Replacing the long-range repulsion in the anion of pyrazole by a short-range lower bound

The neutral parent is C₃H₄N₂, with the SMILES c1cn[nH]c1. Its five heavy atoms, numbered in that order, have one π orbital each, and the five bonds are 1–2–3–4–5 and 1–5. The Hamiltonian is H = −t Σ hᵢⱼ + Σ εᵢnᵢ + U Σ nᵢ↑nᵢ↓ + Σ Vᵢⱼ(nᵢ − zᵢ)(nⱼ − zⱼ), where hᵢⱼ = Σσ (c†ᵢσ cⱼσ + h.c.) hops along a bond. Here t = 2.4 eV and U = 11.26 eV. The site energy εᵢ is −2 eV on nitrogen 3, −10 eV on nitrogen 4, and 0 elsewhere. The core charge zᵢ is 2 on atom 4, and 1 elsewhere. The geometry is idealized as flat, with bonds of 1.4 Å and regular rings. The last sum has each pair of atoms once. At r Å apart, Vᵢⱼ is Ohno's form U/√(1 + (Ur/14.4)²) rounded to 0.01 eV, which at the shortest distances gives 7.59 eV at 1.40 Å and 5.54 eV at 2.265 Å.

E₀ is the lowest energy of this finite Pariser–Parr–Pople model with seven π electrons. How much of the repulsion can a short-range model keep, while staying below it as an operator?

Bounds are rounded outwards (lower ones down, upper ones up), and the uniform repulsion W is rounded down. Errors come from the printed numbers, and those marked ≤ are rounded up.

Up to one-body terms the repulsion is ½Σᵢⱼ Vᵢⱼnᵢnⱼ, with Vᵢᵢ = U. Its rows are:
atom 1: 11.26, 7.59, 5.54, 5.54, 7.59
atom 2: 7.59, 11.26, 7.59, 5.54, 5.54
atom 3: 5.54, 7.59, 11.26, 7.59, 5.54
atom 4: 5.54, 5.54, 7.59, 11.26, 7.59
atom 5: 7.59, 5.54, 5.54, 7.59, 11.26

Put xᵢ = nᵢ − ρᵢ, with ρ = (1.15, 1.13, 1.65, 1.64, 1.43) rounded from the density of H's numerical ground state and adjusted so that Σxᵢ = 0; all eigenvalues below are on such neutral vectors. If V − W is positive semidefinite on them, dropping ½x·(V − W)x can only lower the energy. This is Onsager's argument, and it leaves the repulsion W and a one-body potential. The simpler model's ground state, tried in the full H, also gives an upper bound. A uniform on-site W can be as large as V's least eigenvalue, 2.403 eV. With W = 2.4 eV, the dropped term's mean in H's numerical ground state is spread over V's eigenvectors as follows.

eigenvalue v | ⟨x²⟩ along it | ½(v − 2.4)⟨x²⟩
2.403 (2 modes together) | 1.1013 | 0.002
6.987 (2 modes together) | 0.4841 | 1.110

A small semidefinite program then chooses, for each of two ranges, a W that is positive semidefinite on neutral vectors and makes that mean nearly least, and V − W ⪰ 0 is checked exactly after rounding. The table has each entry where some W isn't 0.

atom or pair | V | W on-site | W up to one bond
1 | 11.26 | 2.24 | 5.72
2 | 11.26 | 2.64 | 5.72
3 | 11.26 | 2.16 | 5.72
4 | 11.26 | 2.54 | 5.72
5 | 11.26 | 2.41 | 5.72
1–2 | 7.59 | 0 | 2.05
1–5 | 7.59 | 0 | 2.05
2–3 | 7.59 | 0 | 2.05
3–4 | 7.59 | 0 | 2.05
4–5 | 7.59 | 0 | 2.05

Each interacting model's energy is certified by Cholesky factorization in every spin sector, in about 0.01 s. The best determinant found gives −10.1260 eV, which is 0.3321 eV above the last row's upper bound. Errors are measured from that bound, as shares of this correlation energy.

W | largest eigenvalue of V − W | dropped term's mean in H's state | Σ⟨nᵢ↑nᵢ↓⟩ in the simpler model | E₀ ≥ | E₀ ≤ | lower bound's error
none (Hartree) | 6.99 | 3.014 | 2.42 | −13.8420 | −9.9611 | 1019%
uniform on-site | 4.59 | 1.112 | 2.35 | −11.6990 | −10.2997 | 374%
on-site | 4.72 | 1.108 | 2.35 | −11.6965 | −10.2986 | 373%
up to one bond | 0.00 | 0.000 | 2.32 | −10.4582 | −10.4581 | ≤0.04%
all of V | 0.00 | 0.000 | 2.32 | −10.4582 | −10.4581 | –

Cutting V off in the fluctuations x, while keeping the one-body potential, isn't safe. Taking U alone or U and the bonds' Vᵢⱼ as W leaves least eigenvalues of −8.86 and −8.96 eV in V − W, and gives energies of about −5.569 and −10.720 eV, the first of which is above E₀.